# A lower bound for every wave function made of electron pairs in fixed orbitals: three C–H σ bonds and one C–N σ bond of nitrosomethane with its C–N bond stretched to 2.70 Å

Nitrosomethane (CH₃NO, SMILES CN=O), with its C–N bond stretched from 1.44 to 2.70 Å. Bond lengths in Å: C–H4, C–H5, C–H6 1.09. We keep 8 electrons in 8 localized RHF/6-31G* orbitals, and freeze the other 16. Filled in the mean field: 1 = σ(C–H6), 2 = σ(C–H4), 3 = σ(C–H5), 4 = σ(C–N). Empty: 5 = σ*(C–N), 6 = σ*(C–H6), 7 = σ*(C–H4), 8 = σ*(C–H5). Only h_pp and the Coulomb and exchange integrals are kept, as no others matter below.

H = Σ h_pq E_pq + ½ Σ (pq|rs) (E_pq E_rs − δ_qr E_ps), where E_pq = a†_p↑ a_q↑ + a†_p↓ a_q↓. It is defined by these rounded integrals, in units of 10 millihartree, with h_pq = h_qp and (pq|rs) = (qp|rs) = (rs|pq). Any others are zero.
h11 = −355, h22 = −355, h33 = −355, h44 = −256, h55 = −262, h66 = −266, h77 = −267, h88 = −267
(11|11) = 70, (11|22) = 40, (11|33) = 40, (11|44) = 29, (11|55) = 34, (11|66) = 64, (11|77) = 41, (11|88) = 41, (22|22) = 70, (22|33) = 41, (22|44) = 29, (22|55) = 34, (22|66) = 41, (22|77) = 64, (22|88) = 41, (33|33) = 70, (33|44) = 29, (33|55) = 34, (33|66) = 41, (33|77) = 41, (33|88) = 64, (44|44) = 45, (44|55) = 42, (44|66) = 29, (44|77) = 29, (44|88) = 29, (55|55) = 44, (55|66) = 34, (55|77) = 34, (55|88) = 34, (66|66) = 63, (66|77) = 41, (66|88) = 41, (77|77) = 63, (77|88) = 41, (88|88) = 63
(12|12) = 1, (13|13) = 1, (14|14) = 1, (15|15) = 2, (16|16) = 15, (17|17) = 2, (18|18) = 2, (23|23) = 2, (24|24) = 1, (25|25) = 2, (26|26) = 2, (27|27) = 15, (28|28) = 2, (34|34) = 1, (35|35) = 2, (36|36) = 2, (37|37) = 2, (38|38) = 15, (45|45) = 17, (46|46) = 1, (47|47) = 1, (48|48) = 1, (56|56) = 2, (57|57) = 2, (58|58) = 2, (67|67) = 2, (68|68) = 2, (78|78) = 2

Proved bounds are rounded outwards, the gaps between them come from the printed numbers, and a number after “at most” is rounded up. Means, estimates and other approximate numbers below are rounded one at a time, so a list of them can miss its exact total in the last digit, and one that shows as zero may just be small.

Let E be the lowest energy of 8 electrons among states in which each of these orbitals is either empty or doubly occupied (seniority zero). They include perfect pairing, the antisymmetrized geminal power and pair coupled cluster in these orbitals, so a lower bound on E limits the expectation value of H in any of those wave functions.

## Pairs as hard-core bosons

Let b_p = a_p↓ a_p↑ and N_p = b_p†b_p, which is 0 or 1. The b of different orbitals commute, and b_p b_p† = 1 − N_p. On these states
H = Σ_p (2 h_pp + (pp|pp)) N_p + Σ_{p<q} (4 (pp|qq) − 2 K_pq) N_p N_q + Σ_{p<q} K_pq (b_p†b_q + b_q†b_p),
with K_pq = (pq|pq). Count departures from the mean-field state Φ by x_i = 1 − N_i for its filled orbitals and x_a = N_a for its empty ones. Then the first two sums are
D = −1569 + 210 x1 + 208 x2 + 208 x3 + 125 x4 + 50 x5 + 191 x6 + 189 x7 + 189 x8 + 158 x1x2 + 158 x1x3 + 114 x1x4 − 132 x1x5 − 226 x1x6 − 160 x1x7 − 160 x1x8 + 160 x2x3 + 114 x2x4 − 132 x2x5 − 160 x2x6 − 226 x2x7 − 160 x2x8 + 114 x3x4 − 132 x3x5 − 160 x3x6 − 160 x3x7 − 226 x3x8 − 134 x4x5 − 114 x4x6 − 114 x4x7 − 114 x4x8 + 132 x5x6 + 132 x5x7 + 132 x5x8 + 160 x6x7 + 160 x6x8 + 160 x7x8

## A trial state

Moving a pair from i to a raises D by some Δ. If that were the only excitation, it would have the amplitude −t, with t = K/(Δ/2 + √(Δ²/4 + K²)), and would lower the energy by K t. These are the main ones. Of the 16 excitations with a nonzero K, we keep only the ten with the largest t.

| i → a | K | Δ | t | K t |
| --- | --- | --- | --- | --- |
| 1 → 5 | 2 | 128 | 0.016 | 0.03 |
| 1 → 6 | 15 | 175 | 0.085 | 1.28 |
| 1 → 7 | 2 | 239 | 0.008 | 0.02 |
| 2 → 5 | 2 | 126 | 0.016 | 0.03 |
| 2 → 7 | 15 | 171 | 0.087 | 1.31 |
| 2 → 8 | 2 | 237 | 0.008 | 0.02 |
| 3 → 5 | 2 | 126 | 0.016 | 0.03 |
| 3 → 7 | 2 | 237 | 0.008 | 0.02 |
| 3 → 8 | 15 | 171 | 0.087 | 1.31 |
| 4 → 5 | 17 | 41 | 0.3607 | 6.13 |

Tuning the amplitudes numerically for the lowest energy gives
ψ = exp(−0.01 b5†b1 − 0.08 b6†b1 − 0.01 b7†b1 − 0.01 b5†b2 − 0.09 b7†b2 − 0.01 b8†b2 − 0.01 b5†b3 − 0.01 b7†b3 − 0.09 b8†b3 − 0.36 b5†b4) Φ.
Summing exactly over its 44 configurations gives ⟨x⟩ ≈ (0.007, 0.008, 0.008, 0.115, 0.115, 0.006, 0.008, 0.008). D has the mean −1560.33 and the hops −18.75, both rounded up, so E ≤ −1579.08.

## A nearly linear bound on D

The squares will need a positive multiple of each x, so first get rid of most of D's products. They are large, but they are nearly those of the square of the total charge. With y_i = −x_i and y_a = x_a, the sum Σ y is zero, so we may subtract (Σ λ_p y_p)(Σ y). That takes λ_p + λ_q from the coefficient of each y_p y_q, and λ_p from that of x_p, as x² = x. If every y_p y_q had the same coefficient, taking each λ to be half of it would remove them all. In general we tune the λ numerically for the best final bound, together with the bounds on the products that remain. That tuning allows the square of any combination of the b, or of the b†, and not only the simpler squares in the next section. Tuning the λ, with general squares and nothing rounded, reaches a lower bound of about −1579.20 (computed, not proved). With
λ = (80, 80, 80, 34, 52, 80, 80, 80),
D = −1569 + 130 x1 + 128 x2 + 128 x3 + 91 x4 − 2 x5 + 111 x6 + 109 x7 + 109 x8 − 2 x1x2 − 2 x1x3 − 66 x1x6 − 66 x2x7 − 66 x3x8 − 48 x4x5
Drop the positive products. Bound each negative one by its own x, using x_p (1 − x_q) ≥ 0:
−2 x1x2 ≥ −2 x1, −2 x1x3 ≥ −2 x1, −66 x1x6 ≥ −66 x6, −66 x2x7 ≥ −66 x7, −66 x3x8 ≥ −66 x8, −48 x4x5 ≥ −48 x4
That leaves
D ≥ −1569 + 126 x1 + 128 x2 + 128 x3 + 43 x4 − 2 x5 + 45 x6 + 43 x7 + 43 x8

## Squares that vanish to first order

To first order in its amplitudes, a state like ψ is annihilated by B_i = b_i† + Σ_a t_ia b_a† and by B_a = b_a + Σ_i t_ia b_i. Subtract Σ z_p B_p†B_p from H. That removes the hop between i and a exactly if t_ia = K_ia/(z_i + z_a). The squares of the B also contain z_p x_p + r_p (1 − x_p), where r_p = Σ_q z_q t_pq², which we round up, and the r are what lowers the bound. A hop c between two filled or two empty orbitals becomes a square when |c| (x_p + x_q) is added, so that is taken from the x too. The z should be as large as all this allows. Subtracting μ Σ y trades the filled orbitals' coefficients against the empty ones'. The numerically tuned value μ = −24 leaves room for
z = (100, 101, 101, 20.2, 20.4, 64.5, 62.6, 62.6)
B1 = b1† + (2/120.4) b5† + (15/164.5) b6† + (2/162.6) b7† + (2/162.6) b8†
B2 = b2† + (2/121.4) b5† + (2/165.5) b6† + (15/163.6) b7† + (2/163.6) b8†
B3 = b3† + (2/121.4) b5† + (2/165.5) b6† + (2/163.6) b7† + (15/163.6) b8†
B4 = b4† + (17/40.6) b5† + (1/84.7) b6† + (1/82.8) b7† + (1/82.8) b8†
B5 = b5 + (2/120.4) b1 + (2/121.4) b2 + (2/121.4) b3 + (17/40.6) b4
B6 = b6 + (15/164.5) b1 + (2/165.5) b2 + (2/165.5) b3 + (1/84.7) b4
B7 = b7 + (2/162.6) b1 + (15/163.6) b2 + (2/163.6) b3 + (1/82.8) b4
B8 = b8 + (2/162.6) b1 + (2/163.6) b2 + (15/163.6) b3 + (1/82.8) b4

The squares' cross terms also change the hops between two filled or two empty orbitals, to c = K_pq − Σ_s z_s t_ps t_qs. The table below adds up their unrounded sizes for each orbital, and rounds up. The c are about
0.84 for 1–2, 0.84 for 1–3, 0.77 for 1–4, 1.84 for 2–3, 0.77 for 2–4, 0.77 for 3–4, 1.71 for 5–6, 1.70 for 5–7, 1.70 for 5–8, 1.76 for 6–7, 1.76 for 6–8, 1.76 for 7–8

| orbital | coefficient of x, with μ | z | r | sizes of its leftover hops | what is left |
| --- | --- | --- | --- | --- | --- |
| 1 | 102 | 100 | 0.561 | 2.46 | 0.101 |
| 2 | 104 | 101 | 0.551 | 3.46 | 0.091 |
| 3 | 104 | 101 | 0.551 | 3.46 | 0.091 |
| 4 | 19 | 20.2 | 3.604 | 2.32 | 0.084 |
| 5 | 22 | 20.4 | 3.624 | 5.12 | 0.104 |
| 6 | 69 | 64.5 | 0.864 | 5.23 | 0.134 |
| 7 | 67 | 62.6 | 0.883 | 5.22 | 0.063 |
| 8 | 67 | 62.6 | 0.883 | 5.22 | 0.063 |

No leftover is negative. Hence E ≥ −1569 − 0.561 − 0.551 − 0.551 − 3.604 − 3.624 − 0.864 − 0.883 − 0.883 = −1580.521.

The lower bound is at most 1.45 below the upper bound. Evaluating each nonnegative part in ψ shows where that slack lies.

| part | slack |
| --- | --- |
| the squares for the filled orbitals | 0.14 |
| the squares for the empty orbitals | 0.13 |
| the squares for the leftover hops | 1.09 |
| the products that were dropped or bounded | 0.05 |
| the leftover terms in x, and rounding | 0.03 |
| rounding of the total and of the rows above | 0.01 |

## Putting the other hops to work

A hop K between two filled or two empty orbitals was paid for by the plain square of b_p + b_q or its adjoint, which doesn't vanish on ψ. Use the square of B_p + B_q instead. It pays for part of the main hops as well, and should win back up to about K Σ_s (t_ps + t_qs)².

| hop | K | estimated gain |
| --- | --- | --- |
| 1–2 | 1 | 0.02 |
| 1–3 | 1 | 0.02 |
| 1–4 | 1 | 0.20 |
| 2–3 | 2 | 0.05 |
| 2–4 | 1 | 0.20 |
| 3–4 | 1 | 0.20 |
| 5–6 | 2 | 0.40 |
| 5–7 | 2 | 0.40 |
| 5–8 | 2 | 0.40 |
| 6–7 | 2 | 0.05 |
| 6–8 | 2 | 0.05 |
| 7–8 | 2 | 0.05 |

Do this for 1–2, 1–3, 1–4, 2–3, 2–4, 3–4, 5–6, 5–7, 5–8, 6–7, 6–8 and 7–8. So subtract Σ Z_pq B_p†B_q, where the matrix Z has z on its diagonal and these K off it, and is positive definite. The amplitudes must now solve Σ_j Z_ij t_ja + Σ_b t_ib Z_ba = K_ia, and r_p = Σ t_pq Z_qs t_sp. With μ = −22, take
z = (104, 106, 106, 23.4, 22.6, 67.1, 65.2, 65.2)
B1 = b1† + 0.011 b5† + 0.0872 b6† + 0.01 b7† + 0.01 b8†
B2 = b2† + 0.0108 b5† + 0.0097 b6† + 0.0871 b7† + 0.0093 b8†
B3 = b3† + 0.0108 b5† + 0.0097 b6† + 0.0093 b7† + 0.0871 b8†
B4 = b4† + 0.3686 b5† + 0.0017 b6† + 0.0017 b7† + 0.0017 b8†
B5 = b5 + 0.011 b1 + 0.0108 b2 + 0.0108 b3 + 0.3686 b4
B6 = b6 + 0.0872 b1 + 0.0097 b2 + 0.0097 b3 + 0.0017 b4
B7 = b7 + 0.01 b1 + 0.0871 b2 + 0.0093 b3 + 0.0017 b4
B8 = b8 + 0.01 b1 + 0.0093 b2 + 0.0871 b3 + 0.0017 b4

The squares' cross terms also change the hops between two filled or two empty orbitals, to c = K_pq − Z_pq − Σ t_ps Z_su t_uq. The table below adds up their unrounded sizes for each orbital, and rounds up. The c are about
−0.15 for 1–2, −0.15 for 1–3, −0.18 for 1–4, −0.14 for 2–3, −0.18 for 2–4, −0.18 for 3–4, −0.18 for 5–6, −0.18 for 5–7, −0.18 for 5–8, −0.20 for 6–7, −0.20 for 6–8, −0.20 for 7–8

| orbital | coefficient of x, with μ | z | r | sizes of its leftover hops | what is left |
| --- | --- | --- | --- | --- | --- |
| 1 | 104 | 104 | 0.539 | 0.48 | 0.059 |
| 2 | 106 | 106 | 0.521 | 0.47 | 0.051 |
| 3 | 106 | 106 | 0.521 | 0.47 | 0.051 |
| 4 | 21 | 23.4 | 3.079 | 0.55 | 0.129 |
| 5 | 20 | 22.6 | 3.242 | 0.54 | 0.102 |
| 6 | 67 | 67.1 | 0.815 | 0.58 | 0.135 |
| 7 | 65 | 65.2 | 0.83 | 0.58 | 0.05 |
| 8 | 65 | 65.2 | 0.83 | 0.58 | 0.05 |

No leftover is negative. Rounding the amplitudes leaves hops between filled and empty orbitals whose sizes add up to at most 0.052. Hence E ≥ −1569 − 0.539 − 0.521 − 0.521 − 3.079 − 3.242 − 0.815 − 0.83 − 0.83 − 0.052 = −1579.429.

The lower bound is at most 0.35 below the upper bound. Evaluating each nonnegative part in ψ shows where that slack lies.

| part | slack |
| --- | --- |
| the squares for the filled orbitals | 0.04 |
| the squares for the empty orbitals | 0.03 |
| the squares for the leftover hops | 0.14 |
| the products that were dropped or bounded | 0.05 |
| the leftover terms in x, and rounding | 0.09 |

## Testing a natural-orbital functional

Piris's functional PNOF7 prescribes the means of x_p x_q and b_p†b_q directly, without a wave function. Pair the orbitals as 1–6, 2–7, 3–8 and 4–5, and let φ_p = √(⟨x_p⟩(1 − ⟨x_p⟩)). The two orbitals of a pair are excited together, with ⟨b_i†b_a⟩ = −φ_i. Orbitals of different pairs are excited independently, and yet have ⟨b_p†b_q⟩ = −φ_p φ_q. With ⟨x⟩ = 0.011, 0.011, 0.011 and 0.132 for the pairs, which is near its minimum, and 0 for any other orbital, its energy is about −1580.55. That is below the bound, so no paired state has these means, and some part of the proof must be negative for them.

| part | value for PNOF7 |
| --- | --- |
| the squares for the filled orbitals | −0.65 |
| the squares for the empty orbitals | −0.88 |
| the squares for the leftover hops | 0.28 |
| the products that were dropped or bounded | 0.04 |
| the leftover terms in x, and rounding | 0.09 |

## Result

So, rounding outwards, −1579.43 ≤ E ≤ −1579.08 is proved for this Hamiltonian. The window is 0.35 wide (about 3.5 millihartree), against the 10.08 by which the upper bound lies below the mean-field determinant. Diagonalizing in floating point gives E ≈ −1579.14, which isn't part of the proof.

# The same method for three C–H σ bonds and one C–N σ bond of nitrosomethane with its C–N bond stretched to 1.95 Å

Nitrosomethane (CH₃NO, SMILES CN=O), with its C–N bond stretched from 1.44 to 1.95 Å. Bond lengths in Å: C–H4, C–H5, C–H6 1.09. We keep 8 electrons in 8 localized RHF/6-31G* orbitals, and freeze the other 16. Filled in the mean field: 1 = σ(C–H6), 2 = σ(C–H4), 3 = σ(C–H5), 4 = σ(C–N). Empty: 5 = σ*(C–N), 6 = σ*(C–H6), 7 = σ*(C–H4), 8 = σ*(C–H5). Only h_pp and the Coulomb and exchange integrals are kept, as no others matter below.

H = Σ h_pq E_pq + ½ Σ (pq|rs) (E_pq E_rs − δ_qr E_ps), where E_pq = a†_p↑ a_q↑ + a†_p↓ a_q↓. It is defined by these rounded integrals, in units of 10 millihartree, with h_pq = h_qp and (pq|rs) = (qp|rs) = (rs|pq). Any others are zero.
h11 = −366, h22 = −367, h33 = −367, h44 = −318, h55 = −294, h66 = −278, h77 = −279, h88 = −279
(11|11) = 70, (11|22) = 40, (11|33) = 40, (11|44) = 35, (11|55) = 39, (11|66) = 64, (11|77) = 41, (11|88) = 41, (22|22) = 70, (22|33) = 41, (22|44) = 35, (22|55) = 39, (22|66) = 41, (22|77) = 64, (22|88) = 41, (33|33) = 70, (33|44) = 35, (33|55) = 39, (33|66) = 41, (33|77) = 41, (33|88) = 64, (44|44) = 58, (44|55) = 53, (44|66) = 34, (44|77) = 34, (44|88) = 34, (55|55) = 54, (55|66) = 38, (55|77) = 39, (55|88) = 39, (66|66) = 63, (66|77) = 41, (66|88) = 41, (77|77) = 63, (77|88) = 42, (88|88) = 63
(12|12) = 2, (13|13) = 2, (14|14) = 1, (15|15) = 2, (16|16) = 15, (17|17) = 2, (18|18) = 2, (23|23) = 2, (24|24) = 1, (25|25) = 2, (26|26) = 2, (27|27) = 15, (28|28) = 2, (34|34) = 1, (35|35) = 2, (36|36) = 2, (37|37) = 2, (38|38) = 15, (45|45) = 17, (46|46) = 1, (47|47) = 1, (48|48) = 1, (56|56) = 2, (57|57) = 2, (58|58) = 2, (67|67) = 2, (68|68) = 2, (78|78) = 2

Let E be the lowest energy of 8 electrons among states in which each of these orbitals is either empty or doubly occupied (seniority zero).

## Pairs as hard-core bosons

On these states
H = Σ_p (2 h_pp + (pp|pp)) N_p + Σ_{p<q} (4 (pp|qq) − 2 K_pq) N_p N_q + Σ_{p<q} K_pq (b_p†b_q + b_q†b_p),
with K_pq = (pq|pq). Count departures from the mean-field state Φ by x_i = 1 − N_i for its filled orbitals and x_a = N_a for its empty ones. Then the first two sums are
D = −1682 + 212 x1 + 210 x2 + 210 x3 + 164 x4 + 100 x5 + 187 x6 + 185 x7 + 185 x8 + 156 x1x2 + 156 x1x3 + 138 x1x4 − 152 x1x5 − 226 x1x6 − 160 x1x7 − 160 x1x8 + 160 x2x3 + 138 x2x4 − 152 x2x5 − 160 x2x6 − 226 x2x7 − 160 x2x8 + 138 x3x4 − 152 x3x5 − 160 x3x6 − 160 x3x7 − 226 x3x8 − 178 x4x5 − 134 x4x6 − 134 x4x7 − 134 x4x8 + 148 x5x6 + 152 x5x7 + 152 x5x8 + 160 x6x7 + 160 x6x8 + 164 x7x8

## A trial state

Of the 16 excitations with a nonzero K, we keep only the ten with the largest t.

| i → a | K | Δ | t | K t |
| --- | --- | --- | --- | --- |
| 1 → 5 | 2 | 160 | 0.012 | 0.02 |
| 1 → 6 | 15 | 173 | 0.086 | 1.29 |
| 1 → 7 | 2 | 237 | 0.008 | 0.02 |
| 2 → 5 | 2 | 158 | 0.013 | 0.03 |
| 2 → 7 | 15 | 169 | 0.088 | 1.32 |
| 2 → 8 | 2 | 235 | 0.009 | 0.02 |
| 3 → 5 | 2 | 158 | 0.013 | 0.03 |
| 3 → 7 | 2 | 235 | 0.009 | 0.02 |
| 3 → 8 | 15 | 169 | 0.088 | 1.32 |
| 4 → 5 | 17 | 86 | 0.1905 | 3.24 |

Tuning the amplitudes numerically for the lowest energy gives
ψ = exp(−0.01 b5†b1 − 0.09 b6†b1 − 0.01 b7†b1 − 0.01 b5†b2 − 0.09 b7†b2 − 0.01 b8†b2 − 0.01 b5†b3 − 0.01 b7†b3 − 0.09 b8†b3 − 0.19 b5†b4) Φ.
Summing exactly over its 44 configurations gives ⟨x⟩ ≈ (0.008, 0.008, 0.008, 0.035, 0.035, 0.008, 0.008, 0.008). D has the mean −1674.78 and the hops −14.45, both rounded up, so E ≤ −1689.23.

## A nearly linear bound on D

With y_i = −x_i and y_a = x_a, the sum Σ y is zero, so we may subtract (Σ λ_p y_p)(Σ y). Tuning the λ, with general squares and nothing rounded, reaches a lower bound of about −1689.42 (computed, not proved). With
λ = (80, 80, 80, 58, 72, 80, 80, 80),
D = −1682 + 132 x1 + 130 x2 + 130 x3 + 106 x4 + 28 x5 + 107 x6 + 105 x7 + 105 x8 − 4 x1x2 − 4 x1x3 − 66 x1x6 − 66 x2x7 − 66 x3x8 − 48 x4x5 + 4 x4x6 + 4 x4x7 + 4 x4x8 − 4 x5x6 + 4 x7x8
Keep each positive product k_ia x_i x_a whose filled and empty orbitals are joined by a hop, and drop the other positive products. Bound each negative one by its own x, using x_p (1 − x_q) ≥ 0:
−4 x1x2 ≥ −4 x2, −4 x1x3 ≥ −4 x3, −66 x1x6 ≥ −66 x6, −66 x2x7 ≥ −66 x7, −66 x3x8 ≥ −66 x8, −48 x4x5 ≥ −48 x4, −4 x5x6 ≥ −4 x6
That leaves
D ≥ −1682 + 132 x1 + 126 x2 + 126 x3 + 58 x4 + 28 x5 + 37 x6 + 39 x7 + 39 x8 + 4 x4x6 + 4 x4x7 + 4 x4x8

## Squares that vanish to first order

Subtract Σ z_p B_p†B_p from H. Subtract the square of b_i†b_a + t_ia too, with the weight k_ia, which uses up a kept product and costs k_ia t_ia². That removes the hop between i and a exactly if t_ia = K_ia/(z_i + z_a + k_ia). The numerically tuned value μ = −16 leaves room for
z = (111.8, 105.9, 105.9, 41.2, 40.5, 48.8, 50.7, 50.7)
B1 = b1† + (2/152.3) b5† + (15/160.6) b6† + (2/162.5) b7† + (2/162.5) b8†
B2 = b2† + (2/146.4) b5† + (2/154.7) b6† + (15/156.6) b7† + (2/156.6) b8†
B3 = b3† + (2/146.4) b5† + (2/154.7) b6† + (2/156.6) b7† + (15/156.6) b8†
B4 = b4† + (17/81.7) b5† + (1/94) b6† + (1/95.9) b7† + (1/95.9) b8†
B5 = b5 + (2/152.3) b1 + (2/146.4) b2 + (2/146.4) b3 + (17/81.7) b4
B6 = b6 + (15/160.6) b1 + (2/154.7) b2 + (2/154.7) b3 + (1/94) b4
B7 = b7 + (2/162.5) b1 + (15/156.6) b2 + (2/156.6) b3 + (1/95.9) b4
B8 = b8 + (2/162.5) b1 + (2/156.6) b2 + (15/156.6) b3 + (1/95.9) b4

The squares' cross terms also change the hops between two filled or two empty orbitals, to c = K_pq − Σ_s z_s t_ps t_qs. The table below adds up their unrounded sizes for each orbital, and rounds up. The c are about
1.87 for 1–2, 1.87 for 1–3, 0.83 for 1–4, 1.86 for 2–3, 0.82 for 2–4, 0.82 for 3–4, 1.73 for 5–6, 1.74 for 5–7, 1.74 for 5–8, 1.72 for 6–7, 1.72 for 6–8, 1.72 for 7–8

| orbital | coefficient of x, with μ | z | r | sizes of its leftover hops | what is left |
| --- | --- | --- | --- | --- | --- |
| 1 | 116 | 111.8 | 0.449 | 4.56 | 0.089 |
| 2 | 110 | 105.9 | 0.49 | 4.55 | 0.04 |
| 3 | 110 | 105.9 | 0.49 | 4.55 | 0.04 |
| 4 | 42 | 41.2 | 1.771 | 2.47 | 0.101 |
| 5 | 44 | 40.5 | 1.843 | 5.21 | 0.133 |
| 6 | 53 | 48.8 | 1.016 | 5.18 | 0.036 |
| 7 | 55 | 50.7 | 1.011 | 5.18 | 0.131 |
| 8 | 55 | 50.7 | 1.011 | 5.18 | 0.131 |

No leftover is negative. The terms k t² add up to at most 0.002. Hence E ≥ −1682 − 0.449 − 0.49 − 0.49 − 1.771 − 1.843 − 1.016 − 1.011 − 1.011 − 0.002 = −1690.083.

The lower bound is at most 0.86 below the upper bound.

| part | slack |
| --- | --- |
| the squares for the filled orbitals | 0.10 |
| the squares for the empty orbitals | 0.06 |
| the squares for the leftover hops | 0.55 |
| the squares of the b_i†b_a + t | 0.00 |
| the products that were dropped or bounded | 0.12 |
| the leftover terms in x, and rounding | 0.02 |
| rounding of the total and of the rows above | 0.01 |

## Putting the other hops to work

A hop K between two filled or two empty orbitals was paid for by the plain square of b_p + b_q or its adjoint, which doesn't vanish on ψ. Use the square of B_p + B_q instead.

| hop | K | estimated gain |
| --- | --- | --- |
| 1–2 | 2 | 0.05 |
| 1–3 | 2 | 0.05 |
| 1–4 | 1 | 0.06 |
| 2–3 | 2 | 0.05 |
| 2–4 | 1 | 0.06 |
| 3–4 | 1 | 0.06 |
| 5–6 | 2 | 0.12 |
| 5–7 | 2 | 0.12 |
| 5–8 | 2 | 0.12 |
| 6–7 | 2 | 0.05 |
| 6–8 | 2 | 0.05 |
| 7–8 | 2 | 0.05 |

Do this for 1–2, 1–3, 1–4, 2–3, 2–4, 3–4, 5–6, 5–7, 5–8, 6–7, 6–8 and 7–8. So subtract Σ Z_pq B_p†B_q, where the matrix Z has z on its diagonal and these K off it, and is positive definite. The amplitudes must now solve Σ_j Z_ij t_ja + Σ_b t_ib Z_ba + k_ia t_ia = K_ia, and r_p = Σ t_pq Z_qs t_sp. With μ = −15, take
z = (116.9, 111, 111, 44.1, 44, 52.2, 54.2, 54.2)
B1 = b1† + 0.0097 b5† + 0.0881 b6† + 0.0092 b7† + 0.0092 b8†
B2 = b2† + 0.01 b5† + 0.0097 b6† + 0.0902 b7† + 0.0095 b8†
B3 = b3† + 0.01 b5† + 0.0097 b6† + 0.0095 b7† + 0.0902 b8†
B4 = b4† + 0.1923 b5† + 0.0049 b6† + 0.0048 b7† + 0.0048 b8†
B5 = b5 + 0.0097 b1 + 0.01 b2 + 0.01 b3 + 0.1923 b4
B6 = b6 + 0.0881 b1 + 0.0097 b2 + 0.0097 b3 + 0.0049 b4
B7 = b7 + 0.0092 b1 + 0.0902 b2 + 0.0095 b3 + 0.0048 b4
B8 = b8 + 0.0092 b1 + 0.0095 b2 + 0.0902 b3 + 0.0048 b4

The squares' cross terms also change the hops between two filled or two empty orbitals, to c = K_pq − Z_pq − Σ t_ps Z_su t_uq. The table below adds up their unrounded sizes for each orbital, and rounds up. The c are about
−0.12 for 1–2, −0.12 for 1–3, −0.15 for 1–4, −0.13 for 2–3, −0.16 for 2–4, −0.16 for 3–4, −0.19 for 5–6, −0.19 for 5–7, −0.19 for 5–8, −0.22 for 6–7, −0.22 for 6–8, −0.22 for 7–8

| orbital | coefficient of x, with μ | z | r | sizes of its leftover hops | what is left |
| --- | --- | --- | --- | --- | --- |
| 1 | 117 | 116.9 | 0.43 | 0.4 | 0.13 |
| 2 | 111 | 111 | 0.467 | 0.41 | 0.057 |
| 3 | 111 | 111 | 0.467 | 0.41 | 0.057 |
| 4 | 43 | 44.1 | 1.643 | 0.47 | 0.073 |
| 5 | 43 | 44 | 1.677 | 0.57 | 0.107 |
| 6 | 52 | 52.2 | 0.938 | 0.64 | 0.098 |
| 7 | 54 | 54.2 | 0.933 | 0.64 | 0.093 |
| 8 | 54 | 54.2 | 0.933 | 0.64 | 0.093 |

No leftover is negative. Rounding the amplitudes leaves hops between filled and empty orbitals whose sizes add up to at most 0.06. The terms k t² add up to at most 0.001. Hence E ≥ −1682 − 0.43 − 0.467 − 0.467 − 1.643 − 1.677 − 0.938 − 0.933 − 0.933 − 0.06 − 0.001 = −1689.549.

The lower bound is at most 0.32 below the upper bound.

| part | slack |
| --- | --- |
| the squares for the filled orbitals | 0.04 |
| the squares for the empty orbitals | 0.02 |
| the squares for the leftover hops | 0.06 |
| the squares of the b_i†b_a + t | 0.00 |
| the products that were dropped or bounded | 0.12 |
| the leftover terms in x, and rounding | 0.08 |

## Testing a natural-orbital functional

Piris's functional PNOF7 prescribes the means of x_p x_q and b_p†b_q directly, without a wave function. Pair the orbitals as 1–6, 2–7, 3–8 and 4–5, and let φ_p = √(⟨x_p⟩(1 − ⟨x_p⟩)). With ⟨x⟩ = 0.01, 0.011, 0.011 and 0.042 for the pairs, which is near its minimum, and 0 for any other orbital, its energy is about −1690.25. That is below the bound, so no paired state has these means, and some part of the proof must be negative for them.

| part | value for PNOF7 |
| --- | --- |
| the squares for the filled orbitals | −0.48 |
| the squares for the empty orbitals | −0.57 |
| the squares for the leftover hops | 0.14 |
| the squares of the b_i†b_a + t | 0.00 |
| the products that were dropped or bounded | 0.13 |
| the leftover terms in x, and rounding | 0.08 |

## Result

So, rounding outwards, −1689.55 ≤ E ≤ −1689.23 is proved for this Hamiltonian. The window is 0.32 wide (about 3.2 millihartree), against the 7.23 by which the upper bound lies below the mean-field determinant. Diagonalizing in floating point gives E ≈ −1689.29, which isn't part of the proof.